Lower bounds from smaller clusters, for charges (+3, +1, −1, −1, −2) of masses (1, 1, 1, 1, 1) in a plane

Five point charges move in a continuous plane, with H = Σ pᵢ²/2mᵢ + Σᵢ<ⱼ qᵢqⱼ/rᵢⱼ and ħ = 1. Particles 1 to 5 have charges +3, +1, −1, −1, −2 and masses 1, 1, 1, 1, 1. E is the bottom of the spectrum, at zero total momentum, with identical particles symmetric in space. Labels such as 13 name groups of particles. Bound E by splitting H.

Bounds are rounded outwards (lower ones down, upper ones up). Gaps, and percentages of them, come from the printed numbers.

If H is split into pieces, E is at least the sum of their ground energies. An attraction −g/r with kinetic energy νk²/2, where the momentum k is conjugate to the separation, has the ground energy −2g²/ν. An isolated pair has ν = 1/mᵢ + 1/mⱼ:
attracting pairs | g | ν | energy alone
13, 14 | 3 | 2 | −9
15 | 6 | 2 | −36
23, 24 | 1 | 2 | −1
25 | 2 | 2 | −4

Drop the repulsions (12, 34, 35, 45) and divide each particle's kinetic energy equally among its attractions. Rounded down, the pairs get ν₁₃ = ν₁₄ = ν₁₅ = ν₂₃ = ν₂₄ = ν₂₅ = 5/6, so E ≥ −2[2 × 9/(5/6) + 36/(5/6) + 2 × 1/(5/6) + 4/(5/6)] = −144.00. Better, particle 1 gives 0.06 to 13, 0.06 to 14 and 0.88 to 15; 2 gives 0.19 to 23, 0.19 to 24 and 0.62 to 25; 3 gives 0.87 to 13 and 0.13 to 23; 4 gives 0.87 to 14 and 0.13 to 24; 5 gives all to 15. Then ν₁₃ = ν₁₄ = 0.93; ν₁₅ = 1.88; ν₂₃ = ν₂₄ = 0.32; ν₂₅ = 0.62, and E ≥ −2[2 × 9/0.93 + 36/1.88 + 2 × 1/0.32 + 4/0.62] ≥ −102.42.

At zero total momentum p₁ can be eliminated, and any combination Σcₙpₙ with cⱼ − cᵢ = 1 (and c₁ = 0) is conjugate to the separation of i and j. A semidefinite program picks
k₁₃ = 0.335p₂ + p₃ + 0.242p₄ + 0.159p₅, ν₁₃ = 1.484
k₁₄ = 0.335p₂ + 0.242p₃ + p₄ + 0.159p₅, ν₁₄ = 1.484
k₁₅ = 0.511p₂ + 0.391p₃ + 0.391p₄ + p₅, ν₁₅ = 1.893
k₂₃ = −0.573p₂ + 0.427p₃ − 0.06p₄ − 0.032p₅, ν₂₃ = 0.617
k₂₄ = −0.573p₂ − 0.06p₃ + 0.427p₄ − 0.032p₅, ν₂₄ = 0.617
k₂₅ = −0.837p₂ − 0.145p₃ − 0.145p₄ + 0.163p₅, ν₂₅ = 1.091
To three decimals, Σνk² is 1.997p₂² + 1.998p₃² + 1.998p₄² + 1.998p₅² + 1.997p₂·p₃ + 1.997p₂·p₄ + 1.998p₂·p₅ + 1.998p₃·p₄ + 2p₃·p₅ + 2p₄·p₅, and twice the kinetic energy is 2p₂² + 2p₃² + 2p₄² + 2p₅² + 2p₂·p₃ + 2p₂·p₄ + 2p₂·p₅ + 2p₃·p₄ + 2p₃·p₅ + 2p₄·p₅. Unrounded, the latter minus the former is positive semidefinite. So E ≥ −2[2 × 9/1.484 + 36/1.893 + 2 × 1/0.617 + 4/1.091] ≥ −76.11.

A triple can also keep part of a repulsion. Each takes a positive part of the kinetic form, which fixes its three ν (rounded here, with their shares of the isolated values; the rest of each is spent in triples that lack that pair). Its energy is at least inf (hφ)/φ for its Hamiltonian h and any φ > 0 (Barta). Here log φ is a polynomial of 255 terms in compactified distances, and Bernstein expansions verify the infimum. With optimized shares:
134: potential −0.51/r₁₃ − 0.51/r₁₄ + 0.62/r₃₄, with ν₁₃ = 0.3819 (19%), ν₁₄ = 0.3819 (19%), ν₃₄ = 0.1611 (8.1%). Its pair 13 alone would have −1.362, and the triple is above −1.430.
135 (and likewise 145): potential −2.19/r₁₃ − 2.01/r₁₅ + 2/r₃₅, with ν₁₃ = 1.1342 (57%), ν₁₅ = 0.6646 (33%), ν₃₅ = 0.6473 (32%). Its pair 15 alone would have −12.16, and the triple is above −12.841.
234: potential −0.42/r₂₃ − 0.42/r₂₄ + 0.38/r₃₄, with ν₂₃ = 0.5504 (28%), ν₂₄ = 0.5504 (28%), ν₃₄ = 0.0441 (2.2%). Its pair 23 alone would have −0.641, and the triple is above −0.866.
123 (and likewise 124): potential −0.3/r₁₃ − 0.58/r₂₃ + 0.405/r₁₂, with ν₁₃ = 0.2903 (15%), ν₂₃ = 0.6923 (35%), ν₁₂ = 0.1317 (6.6%). Its pair 23 alone would have −0.9718, and the triple is above −1.025.
125: potential −1.98/r₁₅ − 2/r₂₅ + 2.19/r₁₂, with ν₁₅ = 0.6688 (33%), ν₂₅ = 0.9766 (49%), ν₁₂ = 0.3232 (16%). Its pair 15 alone would have −11.72, and the triple is above −11.828.
No attraction goes to 235 or 245. So E ≥ −1.430 − 2 × 12.841 − 0.866 − 2 × 1.025 − 11.828 ≥ −41.86.

From above, 300 correlated Gaussians give E ≤ −39.33, in ball arithmetic. Relative to that energy:
pieces | E ≥ | gap | seconds
pairs, equal shares | −144.00 | 266% | –
pairs, tuned shares | −102.42 | 160% | –
pairs, mixed momenta | −76.11 | 94% | 0.04
triples | −41.86 | 6.4% | 230
Thus −41.86 ≤ E ≤ −39.33, from the row for triples. Triples close 93% of the gap that pairs leave.

The rest is uncertified. The triples' own trial energies add up to −41.49, so up to about 15% of their gap comes from bounding them, and the rest from the splitting. With the repulsions dropped, the best triples would give about −74.2. In the Gaussian state the repulsion is 4.08 (12), 1.41 (34) and 9.56 (35, 45), or 41% of the pairs' gap of 36.78. Each triple's mean in that state exceeds its bound. The last column is the loss, relative to |E|, of the best splitting without that triple and its copies.
triple | mean | excess, over all copies | loss without it
134 | −1.143 | 0.287 | 0.86%
135 (×2) | −12.361 | 0.960 | 35%
234 | −0.563 | 0.303 | under 0.5%
123 (×2) | −0.788 | 0.474 | 2.4%
125 | −11.331 | 0.497 | 12%

The relaxations' optimal ⟨1/r⟩, beside the Gaussian state's:
pairs | coupling | pairs' optimum | triples' optimum | Gaussians
12 | +3 | dropped | 1.5 | 1.36
13, 14 | −3 | 8.09 | 3.6 | 2.82
15 | −6 | 12.7 | 11 | 11.7
23, 24 | −1 | 6.48 | 2.6 | 1.79
25 | −2 | 7.33 | 2.2 | 1.45
34 | +1 | dropped | 1.3 | 1.41
35, 45 | +2 | dropped | 2.5 | 2.39